Two electrons in a box with two barriers, in one dimension

Two electrons (ħ = m = 1) move in the continuum between hard walls at x = ±6, in the potential v(x) = 2χ[−2.25, −1.75] + 4χ[1.5, 2.5], where χ is 1 on its interval and 0 elsewhere. They have the softened Coulomb repulsion w(r) = 0.5/√(r² + 0.0625). E is the lowest singlet, and E′ the lowest triplet.

Bounds, including those on w, one-electron levels and Onsager's cost, are rounded outwards (lower ones down, upper ones up). Tabulated gaps come from the printed numbers.

The lowest one-electron levels are:
orbital | free wavenumber | energy to first order in v | certified at least
1 | (1/12)π | 0.034 + 0.623 | 0.223
2 | (1/6)π | 0.137 + 0.617 | 0.320
3 | (1/4)π | 0.308 + 0.035 | 0.334
Dropping w gives E ≥ 2 × 0.223 = 0.446, and w ≥ w(12) ≥ 0.041 raises that to 0.487.

Onsager: w is positive definite, so the two electrons with countercharges 0.2 and 0.1 at −3.5 and 4 have energy ≥ 0, self-terms included. In place of their repulsion, v gains 0.2w(|x + 3.5|) + 0.1w(|x − 4|), at a cost of ½(2 + 0.2² + 0.1²)w(0) + 0.02w(7.5) ≤ 2.052. The new levels give E ≥ 2 × 0.310 − 2.052 = −1.432, worse than dropping w.

A preliminary trial state gives E ≤ 0.64. Bazley's inequality w ≥ P[P(w + c)⁻¹P]⁻¹P − c holds for any projection P and shift c > 0. If P keeps the orbital products with energy under the cutoff 0.64 + c, all others stay at or above 0.64, and a finite matrix gives the bound. For the orbitals (1,1) alone, ⟨w⟩ ≈ 0.490 would become 1/3.756 − 0.02 ≈ 0.246 at c = 0.02. The cutoff 0.66 keeps five singlets and gives 0.632. The best trial state's main configurations in the first eight orbitals have these uncertified weights.
orbitals | energy | in that matrix's lowest state | in the best trial state
(1,3) | 0.223 + 0.334 = 0.557 | 0.6968 | 0.7003
(1,2) | 0.223 + 0.320 = 0.543 | 0.2224 | 0.2184
(2,2) | 2 × 0.320 = 0.640 | 0.0415 | 0.0392
(1,1) | 2 × 0.223 = 0.446 | 0.0281 | 0.0203
(2,3) | 0.320 + 0.334 = 0.654 | 0.0112 | 0.0135
(3,3) | 2 × 0.334 = 0.668 | left out | 0.0079
all others | – | under 0.0005 | 0.0004

Rayleigh–Ritz gives upper bounds, and gaps are relative to w's effect, 0.188.
c | cutoff | states | lower | upper | gap | time
0.02 | 0.66 | 5 | 0.6329 | 0.6371 | 2.2% | 30 ms
1 | 1.64 | 13 | 0.63430 | 0.63446 | 0.085% | 30 ms
3 | 3.64 | 33 | 0.634329 | 0.634405 | 0.040% | 30 ms
10 | 10.64 | 111 | 0.634333 | 0.634400 | 0.036% | 50 ms
30 | 30.64 | 338 | 0.634333 | 0.634400 | 0.036% | 0.15 s
So 0.634333 ≤ E ≤ 0.634400. Even without w, the enclosures of the orbital energies would leave a gap of 8.0×10⁻⁵. The trial state has ⟨w⟩ ≈ 0.0765 and largest natural occupations 1.113, 0.882, 0.005, under 0.001.

The same method encloses the other state.
state | bound without w | main orbitals and weight | lower | upper | minus E
lowest triplet | 0.543 | (1,3), 64% | 0.634486 | 0.634552 | [0.000086, 0.000219]

Other repulsions give:
w | E | E′ − E (≥ 0 by Lieb–Mattis)
0.05/√(r² + 0.0625) | [0.48980, 0.48989] | [0.06698, 0.06715]
0.125/√(r² + 0.0625) | [0.53867, 0.53876] | [0.03423, 0.03440]
0.25/√(r² + 0.0625) | [0.59121, 0.59130] | [0.00368, 0.00385]
0.75/√(r² + 0.0625) | [0.67143, 0.67151] | [0, 0.00011]